H in a trap and in an electric field of 0.05, m = 1: a lower bound from the local energy, built term by term

An electron moves at distance r from a nucleus of charge 1 fixed at the origin. A harmonic trap of frequency 0.15 is centred on the origin. An electric field of 0.05 is parallel to z. E is the lowest level with angular momentum 1 about the z axis. In atomic units
  H = −∇²/2 + V, with V = −1/r + z/20 + 9r²/800.
A large variational calculation gives E ≈ 0.016202 (computed). The task is to prove a lower bound without a basis set.

The configurations are |z| ≤ r. The lowest state is unique and has no nodes beyond those that its symmetry forces, so it is χ times a function of r and z, where χ = x + iy. As ∇²χ = 0, ∇²(χf) = χΔf, where Δf = ∇²f + 2∇χ·∇f/χ. Then
  |∇r|² = 1, |∇z|² = 1, ∇r·∇z = z/r, Δr = 4/r, Δz = 0.

The local energy of φ = χ exp(−S) is
  W = Hφ/φ = V + ΔS/2 − |∇S|²/2.
For any state ψ of this form, integration by parts gives ⟨ψ|H − W|ψ⟩ = ∫|∇ψ − ψ∇φ/φ|²/2 ≥ 0, so E ≥ inf W (Barta's inequality). Here S must be finite inside the region. It may have cusps, but no kink across a surface, which would add a delta function to W. W is concave in the coefficients of S, so optimizing them is a convex problem with one constraint for each configuration, and only a few constraints are active. Adding a multiple of f to S changes W at the rate Δf/2 − ∇S·∇f. It can raise the best bound by at most its coefficient times the sum of these rates, weighted by the active constraints' Lagrange multipliers. Limits are for ε → 0⁺. Where W diverges, the constraint is that its leading coefficient is not negative, and the rates are those of that coefficient. The rates use the printed coefficients. Multipliers and optimized values are only computed. The multipliers add up to 1, apart from those where W diverges, and negligible ones are left out. “Proved” means that W ≥ the bound, with its denominators cleared, was verified rigorously for all configurations by Bernstein subdivision. Proved bounds are rounded down, and the gaps and their percentages come from the bounds and E as printed.

Start with S = αr + βz, for which
  W = (2α − 1)/r − α²/2 − β²/2 − αβz/r + z/20 + 9r²/800.
With β = 0.19 and α = 0.7, E ≥ −0.054 is proved, which leaves a gap of 0.070 to the computed E.
At the optimum, the active constraints are:
  (1) r = 3.7, z = −3.7 (along −z): multiplier 0.63
  (2) r = 2.2, z = 2.2 (along +z): multiplier 0.37
Constraint (1) lies on r = ℓ, z = −ℓ for some ℓ, where
  W = (2α − 1)/ℓ − (α − β)²/2 − ℓ/20 + 9ℓ²/800.

Each new term comes from a scan of simple ones, with constants sized from the variational wave function. Every candidate in turn is added, with all the coefficients roughly optimized, and one is picked by how much of the gap it closes, with a penalty for a long Δf. The other candidates shown are sampled afterwards, favouring those that gain, but leaving out any that beat it or nearly tie. Pairs of the candidates shown are tried too, though some may be skipped. A pair is kept only if it looks clearly better than those tried that include the term picked and have no tiny coefficient. The search also tries dropping a term that it added earlier, or changing any constant in it. These tries are reported only when they are adopted.

Round 1. About 45 candidates are tried for a term γf, including these:
  f = r², Δf = 10.
  f = z²/r, Δf = 2/r − 6z²/r³.
  f = z³/(10 + r), Δf = 6z/(10 + r) − 10z³/(r(10 + r)²) + 2z³/(10 + r)³.
  f = z²/(30 + r²), Δf = 2/(30 + r²) − 18z²/(30 + r²)² + 8r²z²/(30 + r²)³.
  f = z³/(3 + r), Δf = 6z/(3 + r) − 10z³/(r(3 + r)²) + 2z³/(3 + r)³.
With all the coefficients optimized again:
  f | rates at (1), (2) | weighted sum | best γ | bound
  r² | 1.2, 1.1 | 1.2 | 0.039 | −0.023
  z²/r | −1.1, −1.8 | −1.4 | −0.013 | −0.037
  z³/(10 + r) | 0.93, −0.61 | 0.36 | 0.014 | −0.047
  z²/(30 + r²) | −0.092, −0.10 | −0.095 | −0.15 | −0.037
  z³/(3 + r) | 2.3, −1.7 | 0.82 | 0.0063 | −0.047
Keep r², so that S = αr + βz + γr².
With γ = 0.04, β = 0.2 and α = 0.53, E ≥ −0.024 is proved, which leaves a gap of 0.040.
At the optimum, the active constraints are:
  (1) r = 4.8, z = −4.8 (along −z): multiplier 0.55
  (2) r = 1.66, z = 1.66 (along +z): multiplier 0.45
Constraint (2) lies on r = ℓ, z = ℓ for some ℓ, where
  W = (2α − 1)/ℓ + 5γ + ℓ/20 + 9ℓ²/800 − (α + β + 2γℓ)²/2.

Round 2. About 40 candidates are tried for a term δf, including these:
  f = ln(3 + r), Δf = 4/(r(3 + r)) − 1/(3 + r)².
  f = 1/(5 + r − z), Δf = −20/(r(5 + r − z)³).
  f = z²/(3 + r)², Δf = 2/(3 + r)² − 16z²/(r(3 + r)³) + 6z²/(3 + r)⁴.
  f = z²/r.
  f = 1/(2 + r + z), Δf = −8/(r(2 + r + z)³).
  f = 1/(1 + r + z), Δf = −4/(r(1 + r + z)³).
With all the coefficients optimized again:
  f | rates at (1), (2) | weighted sum | best δ | bound
  ln(3 + r) | −0.046, 0.050 | −0.0028 | −0.38 | −0.022
  1/(5 + r − z) | 0.0060, −0.048 | −0.018 | −3.5 | 0.008
  z²/(3 + r)² | −0.089, −0.15 | −0.12 | −0.27 | 0.001
  z²/r | −1.1, −2.1 | −1.6 | −0.020 | 0.001
  1/(2 + r + z) | −0.10, 0.045 | −0.035 | −0.20 | −0.018
  1/(1 + r + z) | −0.42, 0.078 | −0.20 | −0.068 | −0.018
Keep 1/(5 + r − z), so that S = αr + βz + γr² + δ/(5 + r − z).
With δ = −3.6, γ = 0.057, β = 0.255 and α = 0.3703, E ≥ 0.0078 is proved, which leaves a gap of 0.0084.
At the optimum, the active constraints are:
  (1) r = 2.88, z = 0 (at 90° to +z): multiplier 0.77
  (2) r = 5.5, z = −5.5 (along −z): multiplier 0.19
  (3) r = 0.5, z = −0.5 (along −z): multiplier 0.04

Round 3. About 35 candidates are tried for a term ηf, including these:
  f = ln(3 + z²), Δf = 2/(3 + z²) − 4z²/(3 + z²)².
  f = z/(10 + r), Δf = 2z/(10 + r)³ − 6z/(r(10 + r)²).
  f = ln(3 + r).
  f = ln(1 + r), Δf = 4/(r(1 + r)) − 1/(1 + r)².
  f = r² − z², Δf = 8.
The rates are left out, because not all their weighted sums are reliable.
With all the coefficients optimized again:
  f | best η | bound
  ln(3 + z²) | 0.013 | 0.0100
  z/(10 + r) | −0.87 | 0.0089
  ln(3 + r) | 0.17 | 0.0085
  ln(1 + r) | 0.046 | 0.0087
  r² − z² | 0.0013 | 0.0086
Some of their pairs, including the one that looked best, as ηf + ζg:
  f | g | best η, ζ | bound
  ln(3 + z²) | ln(3 + r) | 0.015, 0.22 | 0.0107
  ln(1 + r) | r² − z² | 0.059, 0.0018 | 0.0101
  ln(3 + z²) | r² − z² | 0.011, 0.00052 | 0.0101
  z/(10 + r) | ln(3 + r) | −1.8, 0.85 | 0.0139
Keep z/(10 + r) and ln(3 + r), so that S = αr + βz + γr² + δ/(5 + r − z) + ηz/(10 + r) + ζ ln(3 + r).
With ζ = 0.8, η = −1.7, δ = −1.4, γ = 0.067, β = 0.3593 and α = 0.209, E ≥ 0.0137 is proved, which leaves a gap of 0.0025.
At the optimum, the active constraints are:
  (1) r = 1.79, z = −0.33 (at 101° to +z): multiplier 0.4
  (2) r = 4.6, z = −4.6 (along −z): multiplier 0.3
  (3) r = 3.94, z = 1.6 (at 66° to +z): multiplier 0.3

Round 4. About 30 candidates are tried for a term κf, including these:
  f = z²/(10 + r)², Δf = 2/(10 + r)² − 16z²/(r(10 + r)³) + 6z²/(10 + r)⁴.
  f = z/(3 + r), Δf = 2z/(3 + r)³ − 6z/(r(3 + r)²).
  f = ln(30 + r² − z²), Δf = 8/(30 + r² − z²) − 4r²/(30 + r² − z²)² + 4z²/(30 + r² − z²)².
  f = z/(1 + r), Δf = 2z/(1 + r)³ − 6z/(r(1 + r)²).
  f = z²/r.
  f = z²/(30 + r²).
With all the coefficients optimized again:
  f | rates at (1), (2), (3) | weighted sum | best κ | bound
  z²/(10 + r)² | 0.0073, −0.025, −0.0042 | −0.0058 | −0.29 | 0.01531
  z/(3 + r) | −0.00213, 0.0760, −0.0707 | 0.00074 | no gain (meaning under about 1% of what is left to gain)
  ln(30 + r² − z²) | 0.048, 0.13, −0.058 | 0.041 | 0.056 | 0.01519
  z/(1 + r) | 0.0053, 0.091, −0.089 | 0.0027 | no gain
  z²/r | 0.55, −1.1, −0.18 | −0.16 | −0.0059 | 0.01463
  z²/(30 + r²) | 0.031, −0.11, −0.018 | −0.026 | −0.064 | 0.01535
Keep z²/(30 + r²), so that S = αr + βz + γr² + δ/(5 + r − z) + ηz/(10 + r) + ζ ln(3 + r) + κz²/(30 + r²).
With κ = −0.064, ζ = 0.9, η = −2.25, δ = −0.25, γ = 0.06677, β = 0.3834 and α = 0.211, E ≥ 0.01532 is proved, which leaves a gap of 0.00088.
At the optimum, the active constraints are:
  (1) r = 3.88, z = −1.46 (at 112° to +z): multiplier 0.51
  (2) r = 1.67, z = −0.01 (at 90° to +z): multiplier 0.33
  (3) r = 4.3, z = −4.3 (along −z): multiplier 0.11
  (4) r = 5.5, z = 4.5 (at 35° to +z): multiplier 0.05

Round 5. About 25 candidates are tried for a term νf, including these:
  f = z²/(1 + r), Δf = 2/(1 + r) − 8z²/(r(1 + r)²) + 2z²/(1 + r)³.
  f = z²/r.
  f = rz, Δf = 6z/r.
  f = z²/(3 + r)².
With all the coefficients optimized again:
  f | rates at (1), (2), (3), (4) | weighted sum | best ν | bound
  z²/(1 + r) | 0.14, 0.38, −0.91, −1.1 | 0.042 | 0.0033 | 0.01547
  z²/r | 0.18, 0.60, −1.1, −1.2 | 0.11 | 0.0013 | 0.01547
  rz | 0.35, −0.31, 2.4, −9.5 | −0.13 | −0.0033 | 0.01567
  z²/(3 + r)² | 0.015, 0.046, −0.092, −0.078 | 0.0088 | 0.020 | 0.01549
Keep rz, so that S = αr + βz + γr² + δ/(5 + r − z) + ηz/(10 + r) + ζ ln(3 + r) + κz²/(30 + r²) + νrz.
With ν = −0.0033, κ = −0.07, ζ = 1, η = −2.9, δ = −0.05, γ = 0.0678, β = 0.44025 and α = 0.19155, E ≥ 0.01565 is proved, which leaves a gap of 0.00055.

In all, S = 0.19155r + 0.44025z + 0.0678r² − 0.05/(5 + r − z) − 2.9z/(10 + r) + ln(3 + r) − 0.07z²/(30 + r²) − 0.0033rz
gives E ≥ 0.01565. The gap is 0.79% of the first one. Optimized, all the terms give 0.01567, and leaving out one that was added earlier would give:
  without r²: −0.011
  without 1/(5 + r − z): 0.01565
  without z/(10 + r): 0.0135
  without ln(3 + r): 0.0094
  without z²/(30 + r²): 0.0139